Two electrons in an elliptic quantum dot

Two electrons in a trap with frequencies 1 and 1.5 have the relative Hamiltonian H = p² + ¼[x² + 2.25y²] + λ/r on ℝ², in oscillator units, with λ = 2. E₁ ≤ E₂ ≤ … are its singlet levels that are odd in x and odd in y.

Bounds, including ρ, are rounded outwards (lower ones down, upper ones up). Gaps come from the printed numbers.

At λ = 0, the levels (i + ½) + 1.5(j + ½), with i odd and j odd, begin with 3.75 at (1, 1), 5.75 at (3, 1), 6.75 at (1, 3), 7.75 at (5, 1) and 8.75 at (3, 3). The tangent 2/r ≥ 3/2.39 − r²/2.39³ takes 0.2930 off each squared trap frequency, leaving modes 0.8408 and 1.3989. So E₁ ≥ 4.614 from 1.2552 + 1.5 × 0.8408 + 1.5 × 1.3989 and E₂ ≥ 6.296 from 1.2552 + 3.5 × 0.8408 + 1.5 × 1.3989.

Trial functions are rᵏ sin lθ exp(−0.3r²), with θ the angle from the x axis and |l| ≤ k ≤ D. H sends rᵏ to (l² − k²)rᵏ⁻² + λrᵏ⁻¹ + (1.2k + 1.2)rᵏ + (0.2025 − 0.3125 cos²θ)rᵏ⁺², and between l = 2, 4 and 6, cos²θ has diagonal 1/2, 1/2, 1/2 and couplings 1/4 and 1/4.

Levels rise with λ, and if Eₙ₊₁ ≥ ρ, a state with mean η < ρ and variance σ² proves Eₙ ≥ η − σ²/(ρ − η). So start from E₅ ≥ 8.75, and raise λ while the Ritz value of E₄ (D = 28) stays under that.
λ | Ritz values just below η | η − σ²/(ρ − η) | from here on
2 | 4.74, 6.57, 7.59 | 8.4745 − (7.1×10⁻¹⁷)/(8.75 − 8.4745) | E₄ ≥ 8.474

At λ = 2, take ρ = 8.474. On the lowest three Ritz vectors, each negative eigenvalue μ of H − ρ against (H − ρ)² gives one of Lehmann's lower bounds ρ + 1/μ, from E₃ down. E₁'s gap is relative to its Coulomb shift 0.989.
D | functions | E₃ | E₂ | E₁ | σ² for E₁ | gap | time
4 | 4 | [7.12, 7.78] | [6.50, 6.78] | [4.7368, 4.7447] | 0.024 | 0.80% | 6 ms
6 | 9 | [7.537, 7.607] | [6.548, 6.583] | [4.73866, 4.73899] | 0.0012 | 0.033% | 9 ms
8 | 16 | [7.5896, 7.5942] | [6.5652, 6.5676] | [4.7388030, 4.7388130] | 3.7×10⁻⁵ | 0.0010% | 10 ms
12 | 36 | [7.5935514, 7.5935575] | [6.5668524, 6.5668555] | [4.738808859, 4.738808866] | 2.0×10⁻⁸ | 7.1×10⁻⁷% | 20 ms
For E₁ alone, ρ = 6.296 would have served too. E₁'s trial state has weights 0.9525, 0.0462, 0.0012 in l = 2, 4, 6, and under 0.0001 in each other l.